Casimir inequalities for the spin-5/2 Heisenberg bond-alternating chain

Each cell n ∈ ℤ has spins aₙ and bₙ of length 5/2 (ħ = 1), and

H = Σₙ [4 aₙ·bₙ + 3 bₙ·aₙ₊₁].

Bound the ground-state energy per cell, e, in exact rationals by adding angular momenta.

Bounds and percentage ranges are rounded outwards (lower ends down, upper ends up), but a fraction's decimal after ≈ is rounded to the nearest. The gap and percentages come from the printed bounds.

Averaged over n, let x = ⟨aₙ·bₙ⟩ and y = ⟨bₙ·aₙ₊₁⟩, so that e = 4x + 3y. A block here is two groups of spins, with one coupling inside each and one between them. The pairs in a group of total length A add up to [A(A + 1) − Σs(s + 1)]/2, and groups of lengths A ≥ B have a scalar product in [−B(A + 1), AB]. A block's lowest level is a linear inequality on the means, and a linear program combines these.

Single bonds give x ≥ −35/4 and y ≥ −35/4, so e ≥ −35 − 105/4 = −245/4 = −61.25.

Blocks of three spins:
- b₁·(a₁ + a₂) ≥ −5/2×(5 + 1), so x + y ≥ −15 (the last optimum had −35/2).
Then e = x + 3(x + y) ≥ −35/4 − 45 = −215/4 = −53.75. An optimal point is x = −35/4, y = −25/4. Such blocks of four, five or six gain nothing in x and y alone.

All two-group blocks of up to six among seven consecutive spins (ordered a₁, b₁, a₂, …), with 9 unknowns, stay at −215/4.

From above, take products of blocks in which two groups at full length are coupled to their least total spin. The projection theorem gives the moments, and a bond between blocks has their product. Periods of 1, 2, 3 and 4 cells were searched.
- Single spins, repeated every cell: point a₁ up and b₁ down. Then x = −25/4 and y = −25/4, so e ≤ −175/4 = −43.75.
- Pairs: nothing lower was found.
- Up to five spins, repeated every three cells: couple a₁ + a₂ (spin 5) with b₁ to total spin 5/2, pointing up, so that, for example, ⟨a₁·b₁⟩ = −15/2, ⟨aᶻ₁⟩ = 15/7 and ⟨bᶻ₁⟩ = −25/14; likewise b₂ + b₃ with a₃, pointing down. Then x = (−2×15/2 − 225/49)/3 = −320/49 and y = (−2×15/2 − 225/49)/3 = −320/49, so e ≤ −320/7 ≈ −45.7143.

Numerically, locally translation-invariant density matrices on 5 spins certify e ≥ −51.385 (1 s for the best cluster tried), and a matrix-product state of bond dimension 32 certifies e ≤ −50.481 (0.9 s). The gap between the rational bounds −215/4 and −320/7 is 8.04, about 16% of |e| ≈ 50.481. By the numerical bounds, the rational lower bound's own error is 29 to 41% of that gap.

The matrix-product state has x = −7.456 and y = −6.886 (uncertified). Its excess over −215/4, which includes its own error, is the sum of each inequality's slack times its multiplier:

inequality | slack | multiplier | product
x ≥ −35/4 | 1.294 | 1 | 1.294
x + y ≥ −15 | 0.658 | 3 | 1.974

These products, from the rounded means, add up to 3.268.

With coupling J on the y bonds, e = 4x + Jy. The inequalities above give:

J | optimal x, y | e ≥
0 to 4 | −35/4, −25/4 | −35 − (25/4)J
4 to 16 | −25/4, −35/4 | −25 − (35/4)J